Closed-form bounds for teranthene in the Hubbard model

The molecule is C₄₂H₁₈, with the SMILES c1cc2cc3cccc4c5ccc6c7cccc8cc9cccc%10c%11ccc%12c(c1)c2c(c34)c1c%12c%11c(c6c51)c(c9%10)c87. Its 42 carbons, numbered in that order, have one π orbital each, and the 54 bonds are 1–2–…–30, 31–32–33, 34–35–36–37–38–39, 40–41, 1–30, 3–31, 5–33, 9–33, 10–39, 13–38, 14–42, 18–42, 20–41, 24–41, 25–36, 28–35, 29–31, 32–34, 34–39, 37–40 and 40–42. The Hamiltonian is H = −t Σ hᵢⱼ + U Σ nᵢ↑nᵢ↓, where hᵢⱼ = Σσ (c†ᵢσ cⱼσ + h.c.) hops along a bond. Here t = 1 and U = 1, so energies are in units of t.

We bracket E₀, the lowest energy of this finite lattice model with 42 π electrons, from the bond graph and its spectrum. Working figures are rounded, while bounds come from interval arithmetic.

Bounds are rounded outwards (lower ones down, upper ones up), and working figures to the nearest. Gaps and percentages come from the printed bounds.

The graph is bipartite, with the 21 atoms 1, 3, 5, 7, 9, 11, 13, 15, 17, 19, 21, 23, 25, 27, 29, 32, 35, 37, 39, 41 and 42 on one sublattice and 21 on the other, so by Lieb's theorem the ground state has spin 0. Its adjacency matrix A has no zero eigenvalues, and the eigenvalues are ±x, with x = 2.7758, 2.5658, 2.3479, 2.2360, 2.1537, 1.8451, 1.8195, 1.7139, 1.5626, 1.4468, 1.3735, 1.3200, 1 (six times), 0.6203, 0.5926 and 0.0917. Dropping the repulsion gives E₀ ≥ −2Σx ≥ −60.931.

Langer and Mattis's bound splits H − 10.5 by spin, into two copies of Tσ + 0.25Σsᵢ(nᵢσ − ½), where Tσ is one spin's hopping and sᵢ = 2nᵢ,−σ − 1 = ±1 is conserved. With s the diagonal matrix of those signs, each is at least −½tr√(A² + 0.0625 − 0.25(As + sA)). Changing sign on one sublattice reverses only the last term, so by concavity it can be dropped:
E₀ ≥ 10.5 − tr√(A² + 0.0625) ≈ 10.5 − 2(2.7870 + 2.5780 + 2.3612 + 2.2499 + 2.1682 + 1.8620 + 1.8366 + 1.7320 + 1.5825 + 1.4682 + 1.3961 + 1.3435 + 6×1.0308 + 0.6688 + 0.6432 + 0.2663) = −51.7566, and the certified bound is E₀ ≥ −51.757.

Counting closed walks avoids the eigenvalues. From tr A² = 108, Jensen's inequality gives E₀ ≥ 10.5 − 42√(18/7 + 0.0625) ≥ −57.664. The graph has 54 bonds, 90 two-bond paths, 154 three-bond paths, 24 three-armed stars and 13 6-cycles, so tr A⁴ = 2×54 + 4×90 = 468 and tr A⁶ = 2×54 + 12×90 + 6×154 + 12×24 + 12×13 = 2556. The Gauss rule with these moments of y = x² has nodes at the roots of 37y² − 263y + 264, 1.2097 and 5.8984, with weights 29.8019 and 12.1981. It can only overestimate √(y + 0.0625), whose fourth derivative is negative, so E₀ ≥ −52.896, which recovers 81% of the 5.907 that Jensen lost.

From above, the free determinant has double occupancy 1/4 on each atom, so E₀ ≤ 10.5 − 2Σx ≤ −50.430.

The free determinant Φ can also be mixed with Σ(nᵢ↑ − ½)(nᵢ↓ − ½)Φ. Φ's bond orders pᵢⱼ = (sign A)ᵢⱼ are 0.701 (1–2), 0.635 (1–30), 0.544 (2–3), 0.586 (3–4), 0.502 (3–31), 0.621 (8–9), 0.438 (9–10), 0.533 (9–33), 0.606 (10–11), 0.534 (10–39), 0.679 (11–12), 0.538 (31–32), 0.501 (32–34), 0.529 (34–35) and 0.518 (35–36) up to symmetry. Before rounding, they have Σp⁴ = 6.097 over all pairs and Σp³ = 10.130 over bonds. By Wick's theorem the new state has norm² v = (42 + 2×6.097)/16 = 3.387, and lies (60.930 + 2×10.130)/(4v) = 5.993 above Φ. This two-state mixture has about −50.430 + 2.9965 − √(2.9965² + v), and gives E₀ ≤ −50.950.

With the two-state mixture, −51.757 ≤ E₀ ≤ −50.950, a gap of 1.6% of that state's binding energy from separate atoms. Redoing the closed-form constructions at other U gives:

U | E₀ ≥ | ≤ free determinant | ≤ two-state mixture | gap to the best of these
0.25 | −58.407 | −58.305 | −58.340 | 0.11%
0.5 | −56.055 | −55.680 | −55.818 | 0.42%
2 | −44.510 | −39.930 | −41.680 | 6.8%
3 | −38.728 | −29.430 | −32.716 | 18%
4 | −34.074 | −18.930 | −23.882 | 43%